One qubit and two modes with transverse coupling

With Pauli matrices X, Y, Z and untruncated oscillators a and b, in units of a's quantum,
H = Z + a†a + 2b†b + X(a + a†) + 0.5X(b + b†).
Bound the ground energy E from below, by sums of squares and by constraints on the ground state's moments.

Bounds are rounded outwards (lower ones down, upper ones up). Gaps and percentages come from the printed numbers, unless stated otherwise.

H is real and commutes with Z(−1)^(a†a + b†b). A Ritz state with up to 12 quanta gives E ≤ −1.52436447, which is S ≈ 0.524 below the uncoupled level at −1.000. Dropping the squares A†A with A = X + a and 2A†A with A = 0.25X + b leaves −1.125 + Z, so E ≥ −2.1250, a gap of 1.1 S.

Any other squares A†A may be dropped too, if what remains acts on the qubit alone. Letting A combine a, a†, b, b† and qubit operators of the same symmetry gives −1.6346, closing 82% of that gap. Further terms in A, the best pair first:
Za and Za†: −1.5555, 95% closed (in their place, the pair with Zb would reach about −1.6191).
Zb and Zb†: −1.5525, 95% closed.

Pruned and rounded, such a certificate is H = R + Σ Qᵢⱼvᵢ†vⱼ, with Q positive semidefinite and given by its lower triangle:
v = (X, iY, a, a†, b, b†, Za, Za†),
Q = [0.677; −0.546, 0.777; 0.288, −0.03, 0.433; 0.094, −0.126, −0.032, 0.044; 0.434, −0.084, −0.023, 0.005, 1.986; 0.066, −0.084, −0.005, 0.023, 0, 0.014; −0.194, 0.482, 0.046, −0.03, 0.025, −0.028, 0.472; −0.098, 0.136, 0.03, −0.046, 0.028, −0.025, 0.032, 0.051].
Expanding reproduces H's terms with oscillators, for example:
Xa: 0.288 + 0.094 + 0.482 + 0.136 = 1
Xb: 0.434 + 0.066 = 0.5
a†a: 0.433 + 0.044 + 0.472 + 0.051 = 1
b†b: 1.986 + 0.014 = 2
iYa: 0.194 − 0.098 + 0.03 − 0.126 = 0
iYb: 0.084 − 0.084 = 0
a²: −0.032 + 0.032 = 0
ab: −0.005 + 0.005 = 0
b†a: −0.023 + 0.023 = 0
Za²: 0.03 − 0.03 = 0
What remains is R = −1.563, so E ≥ −1.563. This short version closes 94% of the first gap.

Allowing every A that is linear in the oscillators is the same as minimizing ⟨H⟩ over moments of degree 2 with all ⟨A†A⟩ ≥ 0, and gives −1.5525. An eigenstate also has ⟨[H, O]⟩ = 0, which that optimum violates. Of the most violated cases, these four gain most, with shares from unrounded bounds:
[H, Xa] = −1 − Xa + 2iYa has the mean 0.093. Imposed alone, it closes 20% of what is left.
[H, iYa] = −Z + 2Xa − iYa − 2(Za² + Za†a) − Zab − Zb†a has the mean 0.093. Imposed alone, it closes 1.5% of what is left.
[H, Xb] = −0.5 − 2Xb + 2iYb has the mean 0.026. Imposed alone, it closes under 1% of what is left.
[H, iYb] = −0.5Z + 2Xb − 2iYb − 2(Zab + Za†b) − Zb² − Zb†b has the mean 0.025. Imposed alone, it closes under 1% of what is left.
A ground state has ⟨O†[H, O]⟩ ≥ 0 as well, since O cannot lower its energy. The cases that limit the fourth moments are
O = a²: ⟨2Xa†²a + 2a†²a²⟩ ≤ 0.
O = ab: ⟨0.5Xa†b†a + Xa†b†b + 3a†b†ab⟩ ≤ 0.
O = b²: ⟨Xb†²b + 4b†²b²⟩ ≤ 0.

In the table O runs over the products whose commutator fits the degree, and ⟨Oᵢ†[H, Oⱼ]⟩ is a positive matrix.
constraints | moments | lower bound | gap/S | time
degree 2: squares | 17 | −1.5525 | 0.054 | 9 ms
and [H, O] | 17 | −1.5352 | 0.021 | 10 ms
and O†[H, O] | 17 | −1.5352 | 0.021 | 20 ms
degree 4: squares alone | 75 | −1.5525 | 0.054 | 40 ms
and O†[H, O] for O = a², ab, b² | 75 | −1.5260 | 0.0031 | 30 ms
and [H, O] | 75 | −1.52495 | 0.0011 | 30 ms
and O†[H, O] | 75 | −1.52436451 | 7.6e-8 | 0.1 s
Squares of degree 4 alone gain nothing, as their quartic terms cannot cancel. The solver's residuals are bounded with the ground state's ‖aᵏψ‖ ≤ 1 and ‖bᵏψ‖ ≤ 0.25ᵏ, which follow from taking those powers for O. Maximizing ⟨H⟩ under the last row's constraints gives E ≤ −1.5243640 with no trial state.

With ⟨H⟩ held below the Ritz bound, the sixth row encloses these moments of the equal mixture of ground states:
moment | first row's optimum (uncertified) | proved
⟨Z⟩ | −0.618 | [−0.645, −0.641]
⟨Xa⟩ | −0.676 | [−0.604, −0.600]
⟨Xb⟩ | −0.192 | [−0.1787, −0.1781]
⟨a²⟩ | 0.676 | [0.600, 0.604]
⟨a†a⟩ | 0.528 | [0.429, 0.434]
⟨b†b⟩ | 0.041 | [0.0351, 0.0356]